Weighted cluster bounds for the pair-hopping model on the square lattice with diagonal bonds at n = 3/4

Spin-½ electrons move on an infinite two-dimensional lattice. The bond vectors, in the lattice basis, are of two types:
  α (sides): (1,0), (0,1), with t = 1, W = 2
  β (diagonals): (1,1), (1,−1), with t = −0.5, W = 0.5
Each site has eight bonds.

  H = Σ_bonds [−t T_ij − W P_ij],

with T_ij = Σ_σ (c†_iσ c_jσ + h.c.), n_i = n_i↑ + n_i↓ and P_ij = c†_i↑ c†_i↓ c_j↓ c_j↑ + h.c. There are n = 3/4 electrons per site, and e is the ground-state energy per site. How well do clusters of 2 to 8 sites bound e from below?

Bounds are rounded outwards (lower ones down, upper ones up), and levels are rounded down unless marked “about”. Unless stated otherwise, gaps and percentages come from the printed numbers.

Single bonds. Sharing each site's terms equally among its bonds writes H − μ Σ n_i, with μ = −5.1, as a sum of two-site operators h.
  α, 2 per cell: h = −T_12 − 2 P_12 + 0.6375(n_1 + n_2). Its covalent and even ionic singlets form [[1.275, −2], [−2, −0.725]]. With N = 0 to 4 electrons the lowest levels are 0, −0.3625, 0.275 − √5 ≥ −1.9611, 0.9125 and 2.55.
  β, 2 per cell: h = 0.5 T_12 − 0.5 P_12 + 0.6375(n_1 + n_2). Its covalent and even ionic singlets form [[1.275, 1], [1, 0.775]]. The levels are 0, 0.1375, 1.025 − 0.25√17 ≥ −0.0058, 1.4125 and 2.55.
A cell has ⟨Σ n_i⟩ = 0.75, so e ≥ 2 × (−1.9611) + 2 × (−0.0058) − 5.1 × 0.75 = −7.7588.

Upper bounds come from trial states. Uncorrelated sites, filled at random, have energy 0. A BCS state (on-site pair amplitudes up to 0.44) gives e ≤ −2.7869. Separate strips holding 3/4 of the bonds, in matrix-product states of bond dimension 50, give e ≤ −2.4776. A gap is the distance from a lower bound to −2.7869, relative to the energy 2.7869 gained over the uncorrelated sites.

Anderson's clusters. Averaging a ground state over the lattice's symmetries keeps its energy and gives equivalent terms equal means. So if a cluster operator h has the same total coefficient, for each type of term, as one cell of H − μ Σ n_i, then e − 0.75μ = ⟨h⟩, which is at least the lowest level λ of h over all sectors of particle number and Sᶻ. Each bound has its own best μ, and a cluster's means refer to a mixture of the lowest states of h with the right density. The table gives the lower bound on e when each total is shared equally, and when the shares are optimized. Sites are named by position, so 10 is the site at (1,0).
row | sites | shape | bonds | largest sector | equal weights | optimized | gap | seconds
(a) | 00 01 10 | triangle | 2α 1β | 9 | −4.7094 | −4.6912 | 68% | <0.1
(b) | 00 01 10 11 | complete graph | 4α 2β | 36 | −3.7833 | −3.7833 | 36% | <0.1
(c) | 00 01 02 10 11 | five triangles | 5α 3β | 100 | −3.8516 | −3.6866 | 32% | 0.3
(d) | 00 01 02 10 11 12 | eight triangles | 7α 4β | 400 | −3.5893 | −3.4888 | 25% | 0.3
(e) | 01 02 10 11 12 20 21 | ten triangles | 8α 6β | 1225 | −3.5455 | −3.3396 | 20% | 1
(f) | 00 01 02 10 11 12 21 | ten triangles | 8α 6β | 1225 | −3.5443 | −3.3344 | 20% | 1
(g) | 00 01 02 10 11 12 20 21 | 13 triangles | 10α 7β | 4900 | −3.4981 | −3.2733 | 17% | 11
With equal weights (c) loses to some smaller cluster. Optimized, (d) with 6 sites beats every equal-weight row.

Number the sites as listed, from 1. Row (a) has bonds α 12 13, β 23. Its optimized weights, at μ = −1.61, round to
  h = −2(T_12 + T_13)/2 + T_23 − 4(P_12 + P_13)/2 − P_23 + 0.77 n_1 + 0.84(n_2 + n_3)/2.
With 0, 1, 2, … electrons the lowest levels are about 0.00, −0.58, −3.483, −2.37, −3.485, 0.67, 3.22. The proved minimum gives e ≥ −3.4846 − 1.61 × 0.75 = −4.6921. A separate certificate, not shown, has less rounded coefficients, and its own minimum over all particle numbers gives −4.6912.

Row (c) has bonds α 12 14 23 25 45, β 15 24 35. Its optimized weights, at μ = −3.08, round to
  h = −0.5 T_12 − 0.33 T_14 − 0.29 T_23 − 0.53 T_25 − 0.35 T_45 + 0.35 T_15 + 0.49 T_24 + 0.16 T_35 − 1.19 P_12 − 0.37 P_14 − 0.85 P_23 − 1.31 P_25 − 0.28 P_45 − 0.15 P_15 − P_24 + 0.15 P_35 + 0.55 n_1 + 1.22 n_2 + 0.21 n_3 + 0.53 n_4 + 0.57 n_5.
The levels are about 0.00, 0.03, −1.378, −1.10, −1.377, −0.86, −0.80, 0.55, 0.82, 4.01, 6.16. The proved minimum gives e ≥ −1.3779 − 3.08 × 0.75 = −3.6879. A separate certificate with less rounded coefficients gives −3.6866.

Row (d) has bonds α 12 14 23 25 36 45 56, β 15 24 26 35. Its optimized weights, at μ = −1.98, round to
  h = −1.16(T_12 + T_23 + T_45 + T_56)/4 − 0.34(T_14 + T_36)/2 − 0.5 T_25 + (T_15 + T_24 + T_26 + T_35)/4 − 2.47(P_12 + P_23 + P_45 + P_56)/4 − 0.22(P_14 + P_36)/2 − 1.31 P_25 − (P_15 + P_24 + P_26 + P_35)/4 + 0.58(n_1 + n_3 + n_4 + n_6)/4 + 1.4(n_2 + n_5)/2.
The levels are about 0.00, −0.13, −1.50, −1.36, −2.004, −1.66, −2.004, −1.41, −1.46, −0.48, −0.22, 2.32, 3.96. The proved minimum gives e ≥ −2.0044 − 1.98 × 0.75 = −3.4894. A separate certificate with less rounded coefficients gives −3.4888.

Row (f) has bonds α 12 14 23 25 36 45 56 57, β 15 24 26 35 47 67. In its certificate, at μ = −2.19, h is the sum over rows of the coefficient times the average of the operators.
operators | equal share | mean at equal shares (uncertified) | optimized coefficient, rounded
T_ij on α bonds, total −2:
  T_12, T_23 | 1/4 | 0.57 | −0.29
  T_14, T_36 | 1/4 | 0.68 | −0.25
  T_25 | 1/8 | 0.33 | −0.44
  T_45, T_56 | 1/4 | 0.39 | −0.72
  T_57 | 1/8 | 0.50 | −0.3
T_ij on β bonds, total 1:
  T_15, T_35 | 1/3 | −0.16 | 0.57
  T_24, T_26 | 1/3 | −0.16 | 0.28
  T_47, T_67 | 1/3 | −0.35 | 0.15
P_ij on α bonds, total −4:
  P_12, P_23 | 1/4 | 0.48 | −0.11
  P_14, P_36 | 1/4 | 0.51 | 0.03
  P_25 | 1/8 | 0.45 | −1.13
  P_45, P_56 | 1/4 | 0.46 | −1.93
  P_57 | 1/8 | 0.46 | −0.86
P_ij on β bonds, total −1:
  P_15, P_35 | 1/3 | 0.39 | −1.38
  P_24, P_26 | 1/3 | 0.40 | 0.09
  P_47, P_67 | 1/3 | 0.38 | 0.29
n_i, total 2.19:
  n_1, n_3 | 2/7 | 0.73 | 0.29
  n_2 | 1/7 | 0.84 | 0.29
  n_4, n_6 | 2/7 | 0.76 | 0.34
  n_5 | 1/7 | 0.91 | 1.17
  n_7 | 1/7 | 0.52 | 0.1
The levels are about 0.00, −0.10, −1.40, −1.29, −1.692, −1.48, −1.692, −1.37, −1.46, −0.97, −0.95, −0.29, −0.10, 2.63, 4.38. The proved minimum gives e ≥ −1.6922 − 2.19 × 0.75 = −3.3347. A separate certificate with less rounded coefficients gives −3.3344. Equal weights let ⟨n_5⟩ exceed ⟨n_7⟩ by 0.39, and the optimum brings both to about 0.75.

Reweighting (f) gains 0.2099, or 28% of its gap at equal weights. By the unrounded bounds of separate runs, reweighting only n_i gives 18% of that gain, only T_ij gives 16% and only P_ij gives 4%. Reweighting all but n_i gives 32%, all but T_ij gives 36% and all but P_ij gives 50%.

The gap 0.5475 of (f) splits among the terms of H by the difference of their uncertified means:
term | coefficient per site | mean in the bound | in the best trial state | part of the gap
T_ij on α bonds | −2 | 0.4011 | 0.3365 | 0.129
T_ij on β bonds | 1 | −0.2674 | −0.0985 | 0.169
P_ij on α bonds | −4 | 0.4586 | 0.4057 | 0.212
P_ij on β bonds | −1 | 0.4303 | 0.3927 | 0.038

Result: −3.2733 ≤ e ≤ −2.7869, a gap of 17%. The lower bound comes from row (g), by a separate certificate that is not shown.